Lowest level of a quantum-well structure with 200 meV barriers

In this cross-section the outer rectangles reach to infinity. The inner columns are 8, 6 and 4 nm wide, and the inner rows, from the top, 8, 4 and 5 nm high.

  1    2    3    4    5
  6   [7]  [8]  [9] [10]
 11  [12] [13] [14]  15
[16] [17] [18]  19   20
 21  [22]  23   24   25

Brackets mark the well material, with V = 0 and effective mass m = 0.2. Elsewhere V = 200 meV and m = 0.22. Bound the lowest level E of −∇·c∇ + V in the plane, where c = (38.1/m) meV·nm², and its binding energy below the continuum of the quantum wells. Then bound the probabilities of some well-occupied rectangles.

Bounds, including those on the binding energy and probabilities, are rounded outwards (lower ones down, upper ones up). Gaps, binding energies and the probabilities' ranges come from the printed bounds.

In meV and nm, c = 190.5 in the well and 173.2 outside. Motion along any one column or row costs at least that line's one-dimensional lowest level ε.

line | well widths | ε ≥
column 1, 6, 11, 16, 21 | 5 nm | 37.2
column 2, 7, 12, 17, 22 | unbounded | 0
column 3, 8, 13, 18, 23 | 17 nm | 5.1
column 4, 9, 14, 19, 24 | 12 nm | 9.5
column 5, 10, 15, 20, 25 | 8 nm | 18.5
row 1, 2, 3, 4, 5 | no well | 200
row 6, 7, 8, 9, 10 | unbounded | 0
row 11, 12, 13, 14, 15 | 18 nm | 4.6
row 16, 17, 18, 19, 20 | unbounded | 0
row 21, 22, 23, 24, 25 | 8 nm | 18.5

The outermost lines put the continuum's edge between 18.5274 and 18.5275. With ε as the potential along the other axis, and the smaller c throughout, the adiabatic bound is E ≥ 6.0 by columns and 5.4 by rows. Hard walls around a 14×17 nm rectangle give E ≤ 190.5×485π²/56644 ≤ 16.1, already a bound state.

Hersch's method gives each shared border its own number p, and adds p∫ψ² over that border to the energy on one side and −p∫ψ² on the other, which changes nothing in total. Each rectangle then separates into intervals with these Robin coefficients at their ends (c∂ψ/∂n + pψ = 0), and E is at least the lowest rectangle's level. The table gives each interval's two coefficients and its ground state, with rounded constants and coordinates measured within the rectangle, and adds up the exact levels, each rounded down.

rectangle | x ends: ground state | y ends: ground state | level ≥
1 | (open, −114.8): exp(0.663x) | (−141, open): exp(−0.814y) | 200 − 76.1 − 114.8 = 9.1
2 | (114.8, −6.3): sin(0.138x + 0.21) | (−183.3, open): exp(−1.06y) | 200 + 3.3 − 194.1 = 9.2
3 | (6.3, 13.4): cos(0.133x − 0.27) | (−183.2, open): exp(−1.06y) | 200 + 3.0 − 193.8 = 9.2
4 | (−13.4, 22.4): sin(0.0528(4−x) + 0.39) | (−182, open): exp(−1.05y) | 200 + 0.4 − 191.3 = 9.1
5 | (−22.4, open): exp(−0.129x) | (−180.4, open): exp(−1.04y) | 200 − 2.9 − 188.0 = 9.1
6 | (open, −186): exp(1.07x) | (22.1, 141): sin(0.227(8−y) + 0.27) | 200 − 199.8 + 8.8 = 9.0
7 | (186, −3.6): sin(0.161x + 0.16) | (−6.8, 183.3): sin(0.148(8−y) + 0.15) | 4.9 + 4.1 = 9.0
8 | (3.6, 20): cos(0.134x − 0.14) | (−0.4, 183.2): sin(0.173(8−y) + 0.18) | 3.4 + 5.6 = 9.0
9 | (−20, 38.5): sin(0.0520(4−x) + 0.25) | (14.6, 182): sin(0.212(8−y) + 0.22) | 0.5 + 8.5 = 9.0
10 | (−38.5, open): exp(−0.202x) | (116.5, 180.4): sin(0.298(8−y) + 0.30) | −7.8 + 16.9 = 9.1
11 | (open, −154): exp(0.889x) | (−93.1, −22.1): cosh(0.558(4−y) − 0.23) | 200 − 137.0 − 53.9 = 9.1
12 | (154, 1.1): sin(0.174x + 0.21) | (6.9, 6.8): cos(0.132y − 0.27) | 5.7 + 3.3 = 9.0
13 | (−1.1, 36.6): cos(0.147x + 0.039) | (22.8, 0.4): cos(0.162y − 0.64) | 4.0 + 5.0 = 9.0
14 | (−36.6, 139.6): sinh(0.0572(4−x) + 0.078) | (122.5, −14.6): sin(0.226y + 0.34) | −0.7 + 9.7 = 9.0
15 | (−139.6, open): exp(−0.806x) | (128.8, −116.5): sinh(0.672y + 1.5) | 200 − 112.6 − 78.3 = 9.1
16 | (open, −59.1): exp(0.310x) | (109.9, 93.1): sin(0.380y + 0.58) | −18.4 + 27.4 = 9.0
17 | (59.1, 9.5): sin(0.170x + 0.50) | (36.5, −6.9): cos(0.138y − 0.95) | 5.4 + 3.6 = 9.0
18 | (−9.5, 134.3): sin(0.175(6−x) + 0.24) | (140.7, −22.8): sin(0.131y + 0.18) | 5.8 + 3.2 = 9.0
19 | (−134.3, 128.3): cosh(0.776(4−x) + 1.9) | (153.4, −122.5): sinh(0.707y + 1.1) | 200 − 104.2 − 86.7 = 9.1
20 | (−128.3, open): exp(−0.741x) | (95.8, −128.8): cosh(0.744y + 0.96) | 200 − 95.1 − 95.9 = 9.0
21 | (open, −144.8): exp(0.836x) | (open, −109.9): exp(0.635y) | 200 − 121.1 − 69.8 = 9.1
22 | (144.8, 115.1): sin(0.291x + 0.37) | (open, −36.5): exp(0.192y) | 16.1 − 7.0 = 9.1
23 | (−115.1, 98): cosh(0.665(6−x) + 1.3) | (open, −140.7): exp(0.812y) | 200 − 76.6 − 114.4 = 9.0
24 | (−98, 154.5): sinh(0.563(4−x) + 0.74) | (open, −153.4): exp(0.886y) | 200 − 55.0 − 135.9 = 9.1
25 | (−154.5, open): exp(−0.892x) | (open, −95.8): exp(0.553y) | 200 − 137.9 − 53.0 = 9.1

Hence E ≥ 9.0, set by rectangles 6, 7, 8, 9, 12, 13, 14, 16, 17, 18, 20 and 23. Subdividing tightens this. Each row below uses the optimal p on its grid for the lower bound, and Rayleigh–Ritz with piecewise biquadratic functions for the upper one. Those end in exponential tails.

parts per inner side | per open side | numbers p | lower | upper | gap/binding | time
1 | 1 | 40 | 9.108 | 9.960 | 9.4% | 10 ms
2 | 2 | 180 | 9.336 | 9.508 | 1.9% | 30 ms
4 | 4 | 760 | 9.430 | 9.477 | 0.52% | 90 ms
8 | 8 | 3120 | 9.461 | 9.474 | 0.14% | 0.6 s
16 | 17 | 13284 | 9.4697 | 9.4728 | 0.034% | 3.8 s

It binds by 9.0546 to 9.0578 meV (the table divides by the first), where the adiabatic bound allows 12.6 and the certificate 9.6.

Add a potential ±v where the ground state has probability P. As a trial state it gives E(±v) ≤ E ± vP, so with E ≤ 9.4728, Hersch's lower bounds on E(+v) and E(−v) confine P.

place | v | E(+v) ≥ | E(−v) ≥ | proved range of P | best trial state
8 | 1 | 9.6590 | 9.2510 | 18.6% to 22.2% | 20.4%
7 | 1 | 9.6233 | 9.2883 | 15.0% to 18.5% | 16.8%
12 | 1 | 9.6226 | 9.2929 | 14.9% to 18.0% | 16.5%
13 | 1 | 9.6108 | 9.3064 | 13.8% to 16.7% | 15.2%
the barrier | 5 | 9.4915 | 9.4297 | 0.3% to 0.9% | 0.6%